Lower bounds from spin-reflection positivity for a C₁₂H₁₂ non-Kekulé diradical with one hexagon in the Pariser–Parr–Pople model

The molecule is C₁₂H₁₂, with the SMILES [CH2]C=Cc1cccc([CH2])c1C=C. Its 12 carbons, numbered in that order, have one π orbital each, and the 12 bonds are 1–2–…–9, 10–11–12, 4–10 and 8–10. The Hamiltonian is H = −t Σ hᵢⱼ + U Σ nᵢ↑nᵢ↓ + Σ Vᵢⱼ(nᵢ − 1)(nⱼ − 1), where hᵢⱼ = Σσ (c†ᵢσ cⱼσ + h.c.) hops along a bond. Here t = 2.4 eV and U = 11.26 eV. The geometry is idealized as flat, with bonds of 1.4 Å, regular rings, radial bonds from the rings and 120° angles in the chains; 1–2–3–4, 2–3–4–10 and 4–10–11–12 are trans. The last sum has each pair of atoms once. At r Å apart, Vᵢⱼ is Ohno's form U/√(1 + (Ur/14.4)²) rounded to 0.01 eV, which at the shortest distances gives 7.59 eV at 1.40 Å, 5.25 eV at 2.425 Å and 4.68 eV at 2.80 Å.

E(M) is the lowest energy of this finite lattice model with 12 π electrons and Sᶻ = M, that is, with total spin at least M. We certify these energies and the spin gap.

Bounds are rounded outwards (lower ones down, upper ones up), unless marked ≈. Differences and percentages come from the printed numbers, and errors marked < are rounded up.

Atoms 1, 3, 5, 7, 9, 10 and 12 form one sublattice, against five in the other, and we start from half the difference, M = 1. Exchange particles and holes for the down spins, with a sign on one sublattice. A state becomes a 792×792 matrix W, indexed by the occupations a of seven up electrons and b of seven down holes. H acts as L(W) = TW + WT + D∘W, where T is the spinless hopping, ∘ multiplies entries, and D(a, b) = ½Σᵢⱼ Vᵢⱼ(aᵢ − bᵢ)(aⱼ − bⱼ) with Vᵢᵢ = 11.26 eV. Moving one electron from atom 1 to 2 costs D = 11.26 − 7.59 = 3.67 eV. The matrix V has no eigenvalue below 1.62 eV, so the cross term −a·Vb is minus a Gram matrix.

Replacing a Hermitian W by |W| can't raise that term and changes no other, so some lowest state has W₀ ⪰ 0 (Lieb). If W ≻ 0 and L(W) ⪰ eW, then E(1) tr(W₀W) = tr(W₀L(W)) ≥ e tr(W₀W). This matrix form of Barta's bound needs only 792×792 factorizations for 627,264 amplitudes. The Hückel levels are ±5.551, ±3.924, ±3.394, ±2.798, ±1.886 and 0 (twice) eV. W = 1 has L(W) = 2T, so the lowest seven give e ≈ 2×(−17.553) = −35.106 eV. The best determinant found gives −23.78692 eV and a converged Lanczos vector −25.14163 eV. Errors below are measured from the latter, as shares of the correlation energy between the two, 1.35471 eV.

The matrix exp(−βT) is a projected spin-density-wave state, and multiplying its entries by exp(−gD), a Jastrow factor, keeps it positive (β and g are in 1/eV). With tr W² = 1 and δ = 10⁻⁷ added to the diagonal, the largest e and the Rayleigh quotient bracket E(1) (a dash is below −100):

β | g = 0 | g = 0.02 | g = 0.05 | g = 0.07 | g = 0.1
0.3 | [−36, −22.2] | [−27.8, −21.9] | [−27.1, −21.3] | [−27.4, −20.7] | [−27.9, −19.7]
0.5 | [–, −23.6] | [−72, −23.8] | [−29.1, −23.9] | [−26.2, −23.8] | [−26.8, −23.3]
0.7 | [–, −23.6] | [–, −24.15] | [−43, −24.57] | [−28.8, −24.64] | [−27.1, −24.47]
1.5 | [–, −23.1] | [–, −23.8] | [−73, −24.57] | [−55, −24.84] | [−43, −24.94]
3 | [–, −22.9] | [–, −23.7] | [–, −24.47] | [–, −24.76] | [–, −24.90]
10 | [–, −22.9] | [–, −23.7] | [–, −24.47] | [–, −24.76] | [–, −24.90]

The best lower bound here, at β = 0.5 and g = 0.07, errs by 78%, and the best upper bound, at β = 1.5 and g = 0.1, by 15%. The latter state's own lower bound is worse than that of W = 1. Lanczos vectors grown from W = 1 needn't be positive, so δ is tuned for their lower bounds.

steps | least eigenvalue of W | δ | E(1) ≥ | error | E(1) ≤ | error
4 | −0.04 | 0.1 | −29.95 | 355% | −19.573 | 411%
8 | −0.01 | 0.1 | −26.74 | 118% | −24.304 | 62%
12 | −0.006 | 0.1 | −29.11 | 293% | −25.072 | 5.1%
16 | −0.002 | 0.03 | −29.25 | 303% | −25.1366 | 0.37%
24 | −10⁻⁴ | 0.001 | −25.54 | 29% | −25.14153 | 0.0074%
32 | −8×10⁻⁶ | 10⁻⁴ | −25.211 | 5.1% | −25.14163 | <0.0008%

After 101 Lanczos steps, W's eigenvalues begin 0.928, 0.169, 0.167, 0.132 and 0.118, and six of the 792 are below 10⁻⁷. With δ = 10⁻⁹ it proves −25.14164 ≤ E(1) ≤ −25.14163 eV, in 9.4 s. Other sectors go the same way.

M | size of W | free electrons | E(M) ≥ | E(M) ≤ | E(M) − E(M − 1)
0 | 924 | −35.106 | −25.1417 | −25.1416 | –
1 | 792 | −35.106 | −25.1417 | −25.1416 | [−0.0001, 0.0001]
2 | 495 | −31.334 | −22.0651 | −22.0650 | [3.0765, 3.0767]
3 | 220 | −25.738 | −17.8481 | −17.8480 | [4.2169, 4.2171]
4 | 66 | −18.950 | −13.0742 | −13.0741 | [4.7738, 4.7740]
5 | 12 | −11.102 | −7.5084 | −7.5083 | [5.5657, 5.5659]
6 | 1 | 0.000 | 0.0000 | 0.0000 | [7.5083, 7.5084]

So E(1) belongs to a triplet, no state lies more than 0.0001 eV below it, and the lowest state of higher spin is 3.0765 to 3.0767 eV above it, against 3.772 eV for free electrons.